Temple and Schur bounds for Fe₄ as a sulfide-bridged cubane

Sites 1, 4 are Fe²⁺ (s = 2); sites 2, 3 are Fe³⁺ (s = 5/2). H = Σ J Sᵢ·Sⱼ over 6 bonds (model values, cm⁻¹):
J = 200 on 2–3
J = 110 on 1–3
J = 100 on 1–2, 1–4, 2–4, 3–4
Bound E(S), the lowest energy of total spin S, and find the ground state's spin.

Bounds are rounded outwards (lower ones down, upper ones up), and the terms of Schur's sum are rounded up. Errors and differences come from the printed numbers.

With S(…) summing spins, H is H₀ = 200 S₂·S₃ + 100 S₁·S(2,3) + 100 S(1,2,3)·S₄ plus V = 10 S₁·S₃. If S(2,3) and S(1,2,3) have spins a and b, H₀ has Kambe's levels ε = 50 a(a+1) + 50 S(S+1) − 2350. Also 10 S₁·S₃ ≥ −10×2×(5/2 + 1) = −70.

By Weyl, a sector's nth level is at least its nth ε − 70; ρ is this bound for n = 2. Its first Kambe state has ⟨H⟩ = η ≥ E, where each bond of V adds J × projection factors × the dot product of the groups it joins. V's squared elements w to other states follow from 6j symbols, and only nonzero ones are listed. Temple gives E ≥ η − Σw/(ρ − η) if η < ρ. The Schur complement gives E ≥ L if L < ρ and Σ w/(ε − 70 − L) ≤ η − L.

S = 0, 5 multiplets: (a, b) = (0, 2) at ε = −2350, (1, 2) at −2250, (2, 2) at −2050, (3, 2) at −1750, …
  η = −2350 + 0 = −2350, and ρ = −2320.
  To (1, 2) at −2250: w = 10²×35/2 = 1750
  Temple: E ≥ −2350 − 1750/30 ≥ −2408.4.
  Schur: L = −2379.5 works, as 1750/59.5 ≤ 29.42 ≤ 29.5.

S = 1, 13 multiplets: (a, b) = (0, 2) at ε = −2250, (1, 1) at −2150, (1, 2) at −2150, (1, 3) at −2150, …
  η = −2250 + 0 = −2250, and ρ = −2220.
  To (1, 2) at −2150: w = 10²×35/2 = 1750
  Temple: E ≥ −2250 − 1750/30 ≥ −2308.4.
  Schur: L = −2279.5 works, as 1750/59.5 ≤ 29.42 ≤ 29.5.

Diagonalization certifies −2366.2730 ≤ E(0) ≤ −2366.2729. Errors from that upper end, relative to η − E ≈ −2350 + 2366.2729 = 16.2729, with Schur and Ritz keeping the lowest Kambe states exactly:
  Weyl: ≥ −2420 (330%)
  Temple: ≥ −2408.4 (259%)
  1 state: ≥ −2379.5 (81%), ≤ −2350 (100%)
  2 states: ≥ −2366.39 (0.72%), ≤ −2365.79 (3.0%)
  3 states: ≥ −2366.2731 (<0.01%), ≤ −2366.2709 (0.012%)
Second-order perturbation theory, −2350 − 1750/100 ≈ −2367.5, is too low by 7.5% of η − E.

For other spins Weyl gives E(2) ≥ −2120 from (0, 2), E(3) ≥ −1820 from (0, 2), E(4) ≥ −1420 from (0, 2), and no less for the rest. So S = 0 is lowest, by between −2279.5 + 2366.2729 = 86.7729 and −2250 + 2366.273 = 116.273 cm⁻¹.